Closed-form bounds for a 16-site piece of the square lattice in the Hubbard model

The sites, with one orbital each, lie on a square grid:

 1   2
 3   4   5   6   7   8
 9  10  11      12  13
14  15
    16

The 20 nearest-neighbour bonds are 1–2, 3–4–5–6–7–8, 9–10–11, 12–13, 14–15–16, 1–3, 2–4, 3–9, 4–10, 5–11, 7–12, 8–13, 9–14 and 10–15. The Hamiltonian is H = −t Σ hᵢⱼ + U Σ nᵢ↑nᵢ↓, where hᵢⱼ = Σσ (c†ᵢσ cⱼσ + h.c.) hops along a bond. Here t = 1 and U = 8, so energies are in units of t.

We bracket E₀, the lowest energy of this finite lattice model with 16 electrons, from the bond graph and its spectrum. Working figures are rounded, while bounds come from interval arithmetic.

Bounds are rounded outwards (lower ones down, upper ones up), and working figures to the nearest. Gaps and percentages come from the printed bounds, and a percentage after “at least” is rounded down.

The graph is bipartite, with the eight sites 1, 4, 6, 8, 9, 11, 12 and 15 on one sublattice and eight on the other, so by Lieb's theorem the ground state has spin 0. Its adjacency matrix A has four zero eigenvalues, and the others are ±x, where y = x² solves y⁶ − 20y⁵ + 145y⁴ − 482y³ + 752y² − 497y + 114 = 0. So x = 2.8956, 2.1821, 1.8067, 1.5399, 0.8093 and 0.7505. Dropping the repulsion gives E₀ ≥ −2Σx ≥ −19.969.

At half filling the repulsion equals 4Σ(nᵢ − 1)². Shared equally among each site's bonds, it leaves 20 dimers, whose lowest states are singlets at w/2 − √(w²/4 + 4), with w the mean of 8/degree over the two ends.

degrees | bonds | w | energy ≥
1 and 3 | 1 | 16/3 | −0.6667
2 and 2 | 3 | 4 | −0.8285
2 and 3 | 8 | 10/3 | −0.9368
2 and 4 | 2 | 3 | −1.0000
3 and 3 | 1 | 8/3 | −1.0704
3 and 4 | 4 | 7/3 | −1.1488
4 and 4 | 1 | 2 | −1.2361

These add up to −19.5483. Give each site all of its repulsion and half of each hop. Its d neighbours act as one orbital with hopping √d/2, so that star's lowest energy is 2 − √(4 + d). With one of degree 1, eight of degree 2, five of degree 3 and two of degree 4, E₀ ≥ −0.2361 − 8×0.4495 − 5×0.6458 − 2×0.8285 = −8.7181.

Langer and Mattis's bound splits H − 32 by spin, into two copies of Tσ + 2Σsᵢ(nᵢσ − ½), where Tσ is one spin's hopping and sᵢ = 2nᵢ,−σ − 1 = ±1 is conserved. With s the diagonal matrix of those signs, each is at least −½tr√(A² + 4 − 2(As + sA)). Changing sign on one sublattice reverses only the last term, so by concavity it can be dropped:
E₀ ≥ 32 − tr√(A² + 4) ≈ 32 − 2(3.5192 + 2.9600 + 2.6952 + 2.5241 + 2.1575 + 2.1362) − 4×2 = −7.9844, and the certified bound is E₀ ≥ −7.985.

For upper bounds, let the two spins fill the negative levels of −A with opposite staggered potentials ±Δ. At Δ = 3.7, with ω = √(x² + Δ²), each eigenvalue ±x contributes −x²/ω to the hopping energy and Δ/ω to the total staggered moment.

x | eigenvalues | ω | x²/ω | Δ/ω
2.8956 | 2 | 4.6984 | 1.7845 | 0.7875
2.1821 | 2 | 4.2955 | 1.1085 | 0.8614
1.8067 | 2 | 4.1175 | 0.7928 | 0.8986
1.5399 | 2 | 4.0077 | 0.5917 | 0.9232
0.8093 | 2 | 3.7875 | 0.1729 | 0.9769
0.7505 | 2 | 3.7753 | 0.1492 | 0.9801
0.0000 | 4 | 3.7000 | 0.0000 | 1.0000

The hopping energy is −9.1992, and the moment per site is m = 0.92846. Each site's double occupancy is (1 − mᵢ²)/4, and uneven moments only lower the total, so this spin-density wave's repulsion is at most 32(1 − m²) ≈ 4.4148, and E₀ ≤ −4.784. A self-consistent unrestricted determinant reaches −4.797, with |n↑ − n↓| = 0.97 (16), 0.94 (1, 2, 6, 8, 11, 12, 13, 14), 0.92 (3, 9), 0.91 (5, 7, 15) and 0.89 (4, 10) on the sites in brackets.

A product of singlets puts the two-electron ground state on 1–3, 2–4, 5–6, 7–12, 8–13, 9–14, 10–11 and 15–16 (4 − √20 = −0.47214 each). The other 12 bonds average to zero, so E₀ ≤ −3.777.

With the unrestricted determinant, −7.985 ≤ E₀ ≤ −4.797, a gap of 66% of that state's binding energy from separate sites. A matrix-product state of bond dimension 200 reaches −5.951, so at least 36% of that gap is on the upper side. Redoing the closed-form constructions at other U gives:

U | E₀ ≥ | ≤ spin-density wave | ≤ product of singlets | gap to the best of these
0.5 | −18.540 | −18.112 | −14.124 | 2.4%
1 | −17.250 | −16.315 | −12.492 | 5.7%
2 | −15.048 | −13.048 | −9.888 | 15%
4 | −11.804 | −8.582 | −6.627 | 38%
16 | −4.642 | −2.471 | −1.969 | 88%